The ground-state spin of Fe₁₂ as a 12-site fragment of the triangular lattice

Sites 1, 2, 3, 4, 6, 7, 10, 11, 12 are Fe²⁺ (s = 2); sites 5, 8, 9 are Fe³⁺ (s = 5/2). H = Σ J Sᵢ·Sⱼ over 18 bonds (model values, cm⁻¹):
J = 40 on 5–8, 5–9, 8–9
J = 10 on 4–5, 4–8, 5–6, 6–9, 8–10, 9–10
J = 2 on 1–3, 1–4, 2–6, 2–7, 3–4, 6–7, 10–11, 10–12, 11–12
Without diagonalizing, which total spin from 1/2 to 51/2 has the least energy E(S)? M is the total Sᶻ.

Bounds are rounded outwards (lower ones down, upper ones up). Differences and the percentage come from the printed bounds.

Lieb–Mattis fails on the loop 1–3–4–1, with its 3 antiferromagnetic bonds. A best collinear state turns 2, 3, 5, 10 down and frustrates 1–4, 4–8, 6–7, 6–9, 8–9, 11–12, for an energy −1122 + 2×374 = −374 and |M| = 17/2. Others tie with it at |M| = 1/2, 7/2 and 9/2.

S(A) sums the spins on the sites A, and a ⊗ b → c gives the sizes of two spins and of their sum. In a coupled state Sᵢ acts as gᵢS(A) (projection theorem), with g = 1 at first. Joining A to B adds the energy K times the product S(A)·S(B), where K = Σ J gᵢgⱼ over the bonds between them:
  Align S(4,9) to 9/2: g = 4/9 for s = 2 and 5/9 for s = 5/2.
  Align S(5,10) to 9/2: g = 4/9 for s = 2 and 5/9 for s = 5/2.
  S₁ with S₃, 2 ⊗ 2 → 0: product (0 − 6 − 6)/2 = −6, K = 2, energy −12.
  S₁₁ with S₁₂, 2 ⊗ 2 → 0: product (0 − 6 − 6)/2 = −6, K = 2, energy −12.
  S(4,9) with S(5,10), 9/2 ⊗ 9/2 → 4: product (20 − 24.75 − 24.75)/2 = −14.75, K = 2×10×(4/9)×(5/9) + 40×(5/9)×(5/9) = 1400/81, energy −20650/81; g scales by 1/2 and 1/2.
  S₂ with S₇, 2 ⊗ 2 → 1: product (2 − 6 − 6)/2 = −5, K = 2, energy −10; g scales by 1/2 and 1/2.
  S(4,5,9,10) with S₈, 4 ⊗ 5/2 → 3/2: product (3.75 − 20 − 8.75)/2 = −12.5, K = 2×10×(2/9) + 2×40×(5/18) = 80/3, energy −1000/3; g scales by (20 − 12.5)/3.75 = 2 and −1.
  S(4,5,8,9,10) with S₆, 3/2 ⊗ 2 → 1/2: product (0.75 − 3.75 − 6)/2 = −4.5, K = 2×10×(5/9) = 100/9, energy −50; g scales by (3.75 − 4.5)/0.75 = −1 and 2.
  S(2,7) with S(4,5,6,8,9,10), 1 ⊗ 1/2 → 1/2: product (0.75 − 2 − 0.75)/2 = −1, K = 2×2×(1/2)×2 = 4, energy −4.
So min E ≤ −2×12 − 20650/81 − 10 − 1000/3 − 50 − 4 = −54778/81, with S = 1/2 carried by S(2,4…10). A matrix-product state certifies E(1/2) ≤ −688.36. Any sector with a lower bound above that is out.

Split H − 20M into solvable pieces, whose minima add up to a lower bound. M′ is a piece's own M:
  S(1,3,4)² − 10M′ is least at spin 4: 20 − 10×4 = −20; likewise S(2,6,7)² and S(10,11,12)²
  5 S(4,5,8)² − 10M′ is least at spin 0: 5×0 − 10×0 = 0; likewise S(5,6,9)² and S(8,9,10)²
  15 S(5,8,9)² is least at spin 1/2: 15×0.75 = 11.25
Bonds in several pieces get their full J: 30 + 10 = 40 on 5–8 (and bonds equivalent by symmetry). The pieces' fields total 10 on 1, 2, 3, 7, 11, 12; 2×10 = 20 on 4, 5, 6, 8, 9, 10. The field missing on single spins costs at most 6×10×2 = 120. Subtract the squares' s(s+1) terms, 800.25. The sum is −3×20 + 11.25 − 120 − 800.25 = −969, so at M = S, E(S) ≥ −969 + 20S. That reaches −688.36 at S ≈ 14.03, and excludes S ≥ 29/2.

A moment bound minimizes ⟨H⟩ requiring only ⟨O†O⟩ ≥ 0 for spin polynomials O of a given degree (at degree 3, scalars and vectors on connected sites), and that S² acts as S(S+1) in the moments used. Optimality adds two facts about a sector's lowest state: ⟨[H, Sᵢ·Sⱼ×Sₖ]⟩ = 0, and ⟨[O, [H, O]]⟩ ≥ 0 for O = Σ c Sᵢ·Sⱼ. Certified bounds on E(S) (costs are for S = 1/2), with a dash where one wasn't run:
S | multiplets | degree 1 (10 moments, <0.1 s) ≥ | degree 2 (184, 0.2 s) ≥ | + optimality (184, 0.4 s) ≥ | + degree 3 (599, 1 s) ≥ | trial ≤
1/2 | 1,110,445 | −796.13 | −695.98 | −695.14 | −690.31 | −688.36
3/2 | 2,110,361 | −795.15 | −695.01 | −694.18 | −689.42 | −687.49
5/2 | 2,906,751 | −793.52 | −693.37 | −692.54 | −687.78 | –
7/2 | 3,437,944 | −791.23 | −691.03 | −690.21 | −685.40 | –
9/2 | 3,680,921 | −788.30 | −687.97 | – | – | –
11/2 | 3,651,081 | −784.70 | −684.17 | – | – | –
13/2 | 3,395,161 | −780.46 | −679.65 | – | – | –
15/2 | 2,979,536 | −775.56 | −674.40 | – | – | –
17/2 | 2,476,917 | −770.01 | −668.43 | – | – | –
19/2 | 1,954,363 | −763.81 | −661.69 | – | – | –
21/2 | 1,464,731 | −756.95 | −654.05 | – | – | –
23/2 | 1,042,536 | −749.45 | −644.76 | – | – | –
25/2 | 704,011 | −741.15 | −632.48 | – | – | –
27/2 | 450,266 | −730.80 | −617.51 | – | – | –
The spins not listed are already excluded.

Degree 1 removes none; degree 2 removes S = 9/2 to 27/2; optimality removes none; degree 3 removes S = 5/2 and 7/2. E(1/2) is enclosed to 1.95 cm⁻¹ (0.28% of 688.36). The bounds don't decide between S = 1/2 and 3/2. The trial energy for S = 3/2 is 0.87 cm⁻¹ above that for 1/2, and E(3/2) is enclosed to 1.93.

Uncertified, symmetrized ⟨Sᵢ·Sⱼ⟩ at S = 1/2 in the last relaxation (trial state in brackets), for one bond of each symmetry class: −4.31 (−5.00) on 1–3, −1.74 (−1.20) on 1–4, −2.67 (−2.70) on 4–5, −4.03 (−4.01) on 5–8.